Whole electrons as constraints: HNB⁻ as the B–N bond stretches, (8e, 7o)

The model geometry is linear, with these bond lengths in Å: B–N 1.29; N–H 1.00. From there B–N is set to r = 1.29, 2.6, 3.2 and 4.1 Å, the pieces moving rigidly. At each point H is the Coulomb Hamiltonian of 8 electrons in the 7 active orbitals of a ¹A₁ CASSCF/cc-pVDZ solution, with 3 inner orbitals (3 a₁) kept full. This finite model is defined by its integrals in double precision, and its lower bounds say nothing about the continuum.

The active orbitals are rotated to diagonalize their Löwdin population on one side of the bond, A (B), assigned to A if that exceeds ½, and made natural within each side. At 4.1 Å, A has orbitals 1, 2, 3 and 4 of these (C2v labels):
1 (a₁): B 2sσ
2 (b₁): B 2pπ
3 (b₂): B 2pπ
4 (a₁): B 2pσ
5 (a₁): σ on N; N 2s 63%, N 2p 36%
6 (b₁): N 2pπ
7 (b₂): N 2pπ

E(r) is H's lowest singlet eigenvalue, in millihartree (mEh) from −79.745 hartree, and the stretching energy is E(4.1 Å) − E(1.29 Å). Do the density-matrix lower bounds share out fractions of an electron, and what does it buy to forbid that?

Energy bounds are rounded outwards (lower ones down, upper ones up). The gaps and percentages that follow come from the printed numbers.

⟨H⟩ is linear in the one- and two-electron density matrices (the moments), so its minimum under conditions that every state obeys is a lower bound, here certified in interval arithmetic. The minimizing moments are called the optimum. With annihilators a, occupations n = a†a and their total N, ⟨B†B⟩ ≥ 0 for any linear combination B of monomials aa (D), a†a† (Q) or a†a (G). For aaa (T1) or a†aa (T2), the three-electron terms cancel in ⟨B†B + BB†⟩ ≥ 0. The moments are spin-invariant, and obey the sum rules ⟨X(N − 8)⟩ = ⟨XS_z⟩ = 0 for X = 1 or a†a.

A count K, meaning a sum of occupations with integer coefficients, has integer eigenvalues, so ⟨(K − j)(K − j − 1)⟩ ≥ 0 for every whole j. This cut is linear in the moments. It says that if ⟨K⟩ has the fractional part f, then K's variance is at least f(1 − f), where G only asks for 0.

Full CI gives a numerically exact trial state Ψ, and a stretching energy of 281.332 mEh. Each lower bound below is followed by its gap to the trial energy, as a share of that. N_A counts the active electrons on A, and is listed by its mean and variance (rounded and uncertified). A ! marks a variance that no state could have.
r | E ≤ | N_A in Ψ | E ≥ by DQG | its N_A | E ≥ by DQG+T1+T2 | its N_A
1.29 Å | 0.059 | 4.265, 0.848 | −4.99 (1.8%) | 4.267, 0.829 | −0.351 (0.15%) | 4.266, 0.844
2.6 Å | 257.85 | 3.689, 0.310 | 227.2 (11%) | 3.673, 0.202 ! | 244.49 (4.7%) | 3.669, 0.224
3.2 Å | 281.90 | 3.968, 0.051 | 253.2 (10%) | 3.731, 0.040 ! | 261.6 (7.2%) | 3.739, 0.035 !
4.1 Å | 281.391 | 3.999, 0.003 | 253.5 (9.9%) | 3.736, 0.003 ! | 259.1 (7.9%) | 3.741, 0.002 !
So at 4.1 Å, DQG and DQG+T1+T2 share the charge between the sides as no state or mixture of states could.

At 4.1 Å, Ψ has the leading weights |2110211⟩ 0.969, |0112211⟩ 0.028, |2010221⟩ 0.00093, |2100212⟩ 0.00093 (digits are occupations), and the mean occupations 1.94, 1.00, 1.00, 0.06, 2.00, 1.00, 1.00. The DQG optimum has 1.89, 0.87, 0.87, 0.10, 2.00, 1.13, 1.13. A search over coefficients 0 and ±1 now adds, at first one at a time, cuts that are violated by over 0.001 (n with no arrow counts both spins). Each line describes the optimum under the cuts above it, only the first few are shown, and a sum marked ≈ was taken before rounding. From DQG, each line's cut is the best of up to six tried, except an opening one for N_A.

From DQG, where E ≥ 253.5:
K = N_A = n₁ + n₂ + n₃ + n₄ has the mean 1.891 + 0.874 + 0.874 + 0.097 ≈ 3.736 and, from its terms' variances and covariances, the variance 0.204 + 0.167 + 0.167 + 0.172 + 2(−0.017 − 0.017 − 0.170 − 0.148 − 0.001 − 0.001) ≈ 0.003, below 0.736×0.264 = 0.194 (in Ψ, 3.999 and 0.003). Imposing ⟨(K − 3)(K − 4)⟩ ≥ 0 gives E ≥ 276.32, with 82% of the gap closed.
K = n₁↑ + n₄↑ + n₆↑ − n₁↓ − n₄↓ has the mean 0.502 and the variance 0.200, below 0.502×0.498 = 0.250 (in Ψ, 0.501 and 0.251). Imposing ⟨K(K − 1)⟩ ≥ 0 gains next to nothing.
K = n₂↑ + n₃↑ + n₆↑ + n₇↑ − n₂↓ − n₃↓ − n₆↓ has the mean 0.502 and the variance 0.157, below 0.502×0.498 = 0.250 (in Ψ, 0.501 and 0.251). Imposing ⟨K(K − 1)⟩ ≥ 0 gives E ≥ 276.63, with 83% of the gap closed so far.
K = n₁↑ + n₆↑ − n₁↓ has the mean 0.503 and the variance 0.223, below 0.503×0.497 = 0.250 (in Ψ, 0.501 and 0.250). Imposing ⟨K(K − 1)⟩ ≥ 0 gives E ≥ 277.25, with 85% of the gap closed so far.
K = n₁↑ + n₇↑ − n₁↓ has the mean 0.502 and the variance 0.203, below 0.502×0.498 = 0.250 (in Ψ, 0.501 and 0.250). Imposing ⟨K(K − 1)⟩ ≥ 0 gives E ≥ 280.143, with 96% of the gap closed so far.

From DQG+T1+T2, where E ≥ 259.1:
K = N_A = n₁ + n₂ + n₃ + n₄ has the mean 3.741 and the variance 0.002, below 0.741×0.259 = 0.192 (in Ψ, 3.999 and 0.003). Imposing ⟨(K − 3)(K − 4)⟩ ≥ 0 gives E ≥ 280.856, with 98% of the gap closed.
K = n₆ + n₇ has the mean 2.0075 and the variance 0.0024, below 0.0075×0.9925 = 0.0074 (in Ψ, 2.0020 and 0.0021). Imposing ⟨(K − 2)(K − 3)⟩ ≥ 0 gives E ≥ 281.324, with 99.7% of the gap closed so far.

At 2.6 Å, the orbitals are 1 [B 2sσ, a₁], 2 [B 2pπ, b₁], 3 [B 2pπ, b₂], 4 [B 2pσ, a₁], 5 [σ on N, a₁], 6 [N 2pπ, b₁] and 7 [N 2pπ, b₂], with the first 4 on A. Ψ has the leading weights |2110211⟩ 0.412, |2010221⟩ 0.157, |2100212⟩ 0.157, |2011121⟩ 0.083, and the mean occupations 1.96, 0.74, 0.74, 0.25, 1.77, 1.27, 1.27. The DQG optimum has 1.92, 0.75, 0.75, 0.25, 1.78, 1.27, 1.27.

From DQG, where E ≥ 227.2:
K = N_A = n₁ + n₂ + n₃ + n₄ has the mean 3.673 and the variance 0.202, below 0.673×0.327 = 0.220 (in Ψ, 3.689 and 0.310). Imposing ⟨(K − 3)(K − 4)⟩ ≥ 0 gives E ≥ 227.4, with 0.7% of the gap closed.
K = n₆ + n₇ has the mean 2.541 and the variance 0.162, below 0.541×0.459 = 0.248 (in Ψ, 2.538 and 0.296). Imposing ⟨(K − 2)(K − 3)⟩ ≥ 0 gives E ≥ 230.2, with 9.8% of the gap closed so far.
K = n₁↑ + n₆↑ − n₁↓ has the mean 0.649 and the variance 0.215, below 0.649×0.351 = 0.228 (in Ψ, 0.635 and 0.236). Imposing ⟨K(K − 1)⟩ ≥ 0 gives E ≥ 230.4, with 10% of the gap closed so far.
K = n₁↑ + n₇↑ − n₁↓ has the mean 0.648 and the variance 0.208, below 0.648×0.352 = 0.228 (in Ψ, 0.635 and 0.236). Imposing ⟨K(K − 1)⟩ ≥ 0 gives E ≥ 231.2, with 13% of the gap closed so far.

From DQG+T1+T2, where E ≥ 244.49:
K = n₆ + n₇ has the mean 2.523 and the variance 0.175, below 0.523×0.477 = 0.249 (in Ψ, 2.538 and 0.296). Imposing ⟨(K − 2)(K − 3)⟩ ≥ 0 gives E ≥ 246.34, with 14% of the gap closed.

The lower bounds after up to 35 such cuts each (at most 12 a round), with the share of each gap that the cut for N_A alone closes, and that all of them close (– if the search found none violated by over 0.001 at the start, or there was no gap):
r | DQG and cuts | N_A alone | all cuts | DQG+T1+T2 and cuts | N_A alone | all cuts
1.29 Å | −4.95 (1.8%) | – | 0.8% | −0.351 (0.15%) | – | –
2.6 Å | 231.4 (9.4%) | 0.7% (E ≥ 227.4) | 14% | 246.34 (4.1%) | – | 14%
3.2 Å | 273.84 (2.9%) | 49% (E ≥ 267.26) | 72% | 279.50 (0.85%) | 66% (E ≥ 275.08) | 88%
4.1 Å | 280.575 (0.29%) | 82% (E ≥ 276.32) | 97% | 281.324 (0.024%) | 98% (E ≥ 280.856) | 99.7%

At 4.1 Å, DQG with cuts (3.6 s, the whole search included) is tighter than DQG+T1+T2 without (0.8 s). In this orbital space the stretching energy is at least 253.5 − 0.059 = 253.441 mEh by DQG, and at least 281.324 − 0.059 = 281.265 by DQG+T1+T2 and cuts.